Ground state of 8 particles with the Coulomb repulsion 1/r in a 2D harmonic trap

8 identical classical particles move in 2 dimensions, each with the energy U = ρ²/2 at distance ρ from the centre. Each of the 28 pairs adds v = 1/r, with r the straight-line distance. Enclose the lowest energy E₀ over all configurations.

Bounds, including the cost of any other n, are rounded outwards (lower ones down, upper ones up). Gaps come from the printed bounds.

The tangent in r² at r = 2.01 gives v ≥ 0.74626 − 0.061572r² (rounded outwards). As Σ_pairs r² ≤ 8 Σρ², each particle is left with U − 0.492576ρ² ≥ 0, and E₀ ≥ 20.89. A regular 8-gon at ρ = 1.41 has the distances 1.079, 1.994, 2.605, 2.82. Unrounded, they give v = 0.92664, 0.50149, 0.38383, 0.35461, with U = 0.99405, so E₀ ≤ 23.867.

The best of 600 numerical descents (7 mirror lines), with its particles grouped by ρ, and with distances and energies from the unrounded positions:
particles | ρ | azimuths φ (°) | nearest r | ΣU | Σv within
1 | 0 | – | 1.49 | 0 | 0
7 | 1.49 | 0 51 103 154 206 257 309 | 1.293 | 7.765363 | 10.831231
Pairs between rows add 4.699495. The total, verified and rounded up, gives E₀ ≤ 23.29609.

Let K(x, x′) = Σ_m K_m(ρ, ρ′) cos m(φ − φ′). If each K_m is a positive semidefinite form in a few functions of ρ, then Σ_ij K, with i = j included, is a sum of squares. Subtracting it and sharing the one-body terms among the pairs gives E₀ ≥ 28 min [v − 2K(x, x′) + W(x) + W(x′)] with W = [U − K(x, x)]/7. With functions adapted to the trial configuration above, a semidefinite program picks K at sampled positions, and the minimum is then bounded rigorously on small cells, and far out by the growth of U. Its dual, the relaxed optimum, is a pair distribution that no configuration need have. The table gives its (uncertified) particle count and mean ρ in zones cut midway between the rows above. Gaps are relative to 8a|v′(a)| = 6.20, with a = 1.29 the median nearest distance.
functions for m = 0, 1, … | relaxed optimum | lower bound | gap | seconds
2 1 1 | 0.77 at 0.12, 7.23 at 1.34 | 22.11 | 19% | 4.7
3 2 1 1 | 0.01 at 0.45, 7.99 at 1.31 | 22.970 | 5.3% | 4.5
4 3 2 2 1 1 1 | 1.14 at 0.16, 6.86 at 1.49 | 23.2738 | 0.36% | 5.2
6 4 3 3 3 2 2 1 1 1 | 1 at ≈0, 7 at 1.49 | 23.29566 | 0.0069% | 9.3

A harmonic costs nothing on a thin ring where its own sum vanishes. On the trial's largest row, the unrounded angles give Σ_ij cos m(φ − φ′) = 0, 0, 0, 0, 0, 0, 49, 0, 0 for m = 1 to 9. Most of the best kernel's gap of 0.00043 is lost in passing from sampled positions to whole cells.

The number n of particles with ρ < 0.75 is 1 in the trial and 1 in the best kernel's relaxed optimum. Once n is fixed, pairs with two, one or no particles there can have separate minima. For n = 1 a new kernel gives 7 × 0.83198098 + 21 × 0.83199177 ≥ 23.29569. One more kernel is made for n = 0 and one for n = 2 to 8 together (23 s in all), and each n takes the best bound from any kernel, the earlier ones included:
n | E, at least
0 | 23.46272
1 | 23.29569
2 | 23.38855
3 | 23.50836
4 to 8 | 23.62580
Every ground state thus has n = 1, and any other n costs at least 0.092 more. In all, 23.29569 ≤ E₀ ≤ 23.29609, a gap of 0.0065% against the tangent's 39%.